Seven electrons with spin and two valleys in a two-dimensional parabolic dot

N = 7 electrons with spin and two valleys have H = Σ½(pᵢ² + rᵢ²) + ΣV(rᵢⱼ) on ℝ², in oscillator units, with V = 0.25/r for each of 21 pair distances r. E is the ground-state energy.

Bounds are rounded outwards (lower ones down, upper ones up), and the constants in the tangent and Onsager bounds in the safe direction. Gaps come from the printed numbers.

Filling shells gives 4 × 1 + 3 × 2 = 10 for V = 0, of which 9 is internal. Keeping fractions x of the internal kinetic energy and y of the trap leaves 9√(xy).

Tangent: convexity in r² gives 1/r ≥ 3/(2 × 1.85) − r²/(2 × 1.85³). Over 21 pairs that uses 7 × 0.25/1.85³ ≤ 0.27640 of the trap, so E ≥ 1 + 9√0.72360 + 7.875/1.85, at least 12.91.

Pairs: give them 0.4 of the kinetic energy and 0.6 of the trap, as 0.8p²/7 + 0.6r²/14 + 0.25/r each. Its levels are certified to be at least 0.3785 if even and 0.4380 if odd, and the Young diagram [4,3] allows the most even pairs, (21 + 6)/2 = 13.5. So E ≥ 1 + 9√(0.6 × 0.4) + 13.5 × 0.3785 + 7.5 × 0.4380 ≥ 13.80. Giving them everything, as Hall and Post do, yields 13.71.

Onsager: centre a countercharge 7 on the centre of mass, ρ = 0, with surface density ∝ √(2.6² − ρ²). In the plane its potential is at least 5.25π(1 − ρ²/13.52)/2.6, and its self-energy is 14.7π/2.6. Spreading each electron on a sphere of radius 2.6/√21 costs at most √21/2.6. As field energy is positive, ΣV + 0.234601 × ½Σρᵢ² ≥ 0.25 × (26.6431 − 12.3378) up to rounding, so E ≥ 1 + 9√0.765399 + 3.5763, at least 12.45.

From above, average the C(8, 3) determinants of least quanta at internal frequency Ω. By relative quanta q, with 1/r in units of √(πΩ/2):
q | pairs | ⟨1/r⟩ | product
0 | 321/28 | 1 | 11.464
1 | 60/7 | 1/2 | 4.286
2 | 27/28 | 1/2 | 0.482
The sum is 16.232, so the energy is 1 + 4.5(Ω + 1/Ω) + 5.086√Ω, and Ω = 0.78 gives E ≤ 14.78.

Relative to the shift 14.78 − 10, the gaps are 39% for the tangent, 21% for pairs and 49% for Onsager, so 13.80 ≤ E ≤ 14.78.

For other N:
N | free | tangent point | tangent bound | radius | Onsager | Ω | upper
3 | 3 | 1.5 | 3.51 | 2.45 | 3.25 | 0.81 | 3.90
6 | 8 | 1.8 | 10.15 | 2.55 | 9.70 | 0.79 | 11.59
8 | 12 | 1.95 | 15.78 | 2.65 | 15.34 | 0.77 | 18.15
14 | 26 | 2.2 | 36.99 | 2.85 | 37.40 | 0.73 | 43.49